Ten spin-½ bosons on Haldane's sphere at 2l = 5 with V₀, V₁ and V₂ repulsion, total spin 0

N = 10 spin-½ bosons share the 6 orbitals of one Landau level on a sphere, a finite shell with l = 5/2. That is the value 2l = (1/2) N of the bosonic integer Hall ν = 2 state. With n_m the number of pairs of angular momentum 2l − m (spin triplets for even m, singlets otherwise), and Haldane's pseudopotentials V_m as coefficients,
H = n₀ + 0.4 n₁ + 0.1 n₂.
Bound the lowest energy E with total spin S = 0.

Bounds are rounded outwards (lower ones down, upper ones up), and the certificate's constant down. Gaps come from the printed numbers, and the shares of the excess are rounded to sum to 100%.

The 6 numbers n_m ≥ 0 sum to 45, of which S(S + 1)/2 + 3N(N − 2)/8 = 30 are triplets. Spread evenly over the pair states they give 20.31, the mean energy of all 5,292 states with S = S_z = 0. The best S = 0 vector in 3,656 occupation states (0.2 s) gives E ≤ 14.75. Gaps to the upper bound are given as shares of the 5.56 gained below that mean.

Minimizing ⟨H⟩ over mean n_m, under conditions that every state obeys, bounds E from below. The rank-k density multipole has the square G_k = 10 + 2 Σ R_k(m) n_m ≥ 0, where the 6j symbol in R_k(m) = 6(−1)^m{5/2 5/2 5−m; 5/2 5/2 k} makes it a polynomial in x = (5 − m)(6 − m)/17.5 − 1: R₁ = x, R₂ = (105 x² + 6 x − 35)/64. The spin density gives G′_k = 30 + 2 (Σ_triplet − 3 Σ_singlet) R_k n_m ≥ 0.
With G₁ alone, the minimum 11.00 has n₀ = 20/9, n₁ = 15 and n₂ = 250/9, where R₁ ≈ 0.714, 0.143, −0.314 and G₁ = 0.
With G₁ and G₂ alone, the minimum 14.30 has n₀ ≈ 10.79, n₁ = 335/84, n₂ ≈ 19.21 and n₃ = 925/84, where R₂ ≈ 0.357, −0.500, −0.414, 0.100 and G₁ = G₂ = 0.
Each row gives the bound, and the multipole that its minimum violates most (relative to its constant term), both from unrounded n_m.
conditions | E ≥ | gap | worst multipole | time
G_k, k ≤ 1 | 11.00 | 67% | G₂ = −26 | <1 ms
G_k, k ≤ 2 | 14.30 | 8.1% | all ≥ 0 | <1 ms
all G_k, G′_k | 14.30 | 8.1% | all ≥ 0 | <1 ms

A rounded certificate for the full linear program subtracts
0.344 G₁ + 0.125 G₂ − 0.007 (triplets − 30)
from H, leaving the constant −4.9000 and pair energies ≥ 0.4262. So E ≥ 45·0.4262 − 4.9000 ≥ 14.27. The best trial state's excess of 0.48 over that sits, by unrounded values, in G₂ (59%) and n₄ (36%), with the other 5% in smaller terms. The unrounded certificate, which isn't printed, proves the stronger 14.30.

In all, 14.30 ≤ E ≤ 14.75, with the lower bound from the unrounded certificate.

The mean n_m at each optimum, and the structure factor from all the unrounded n_m (uncertified):
m | x | spread evenly | linear program | best trial
0 | 0.71 | 15.71 | 10.79 | 8.50
1 | 0.14 | 9.00 | 3.99 | 11.86
2 | −0.31 | 10.00 | 19.21 | 14.99
3 | −0.66 | 5.00 | 11.01 | 2.47
4 | −0.89 | 4.29 | 0 | 6.51
5 | −1.00 | 1.00 | 0 | 0.66
G_k/10 for k = 1, …, 5, linear program: 0, 0, 3.25, 1.56, 0.66.
Best trial: 0.00, 0.22, 0.92, 1.70, 1.92.

The same conditions, spin by spin:
S | E ≥ | E ≤
0 | 14.30 | 14.75
1 | 14.29 | 14.92
2 | 14.28 | 14.87
3 | 14.26 | 14.91
4 | 14.26 | 15.12
5 | 14.30 | 15.49
No spin is excluded for the ground state. A Zeeman term −B S_z forces S = 5 when B > 1.23.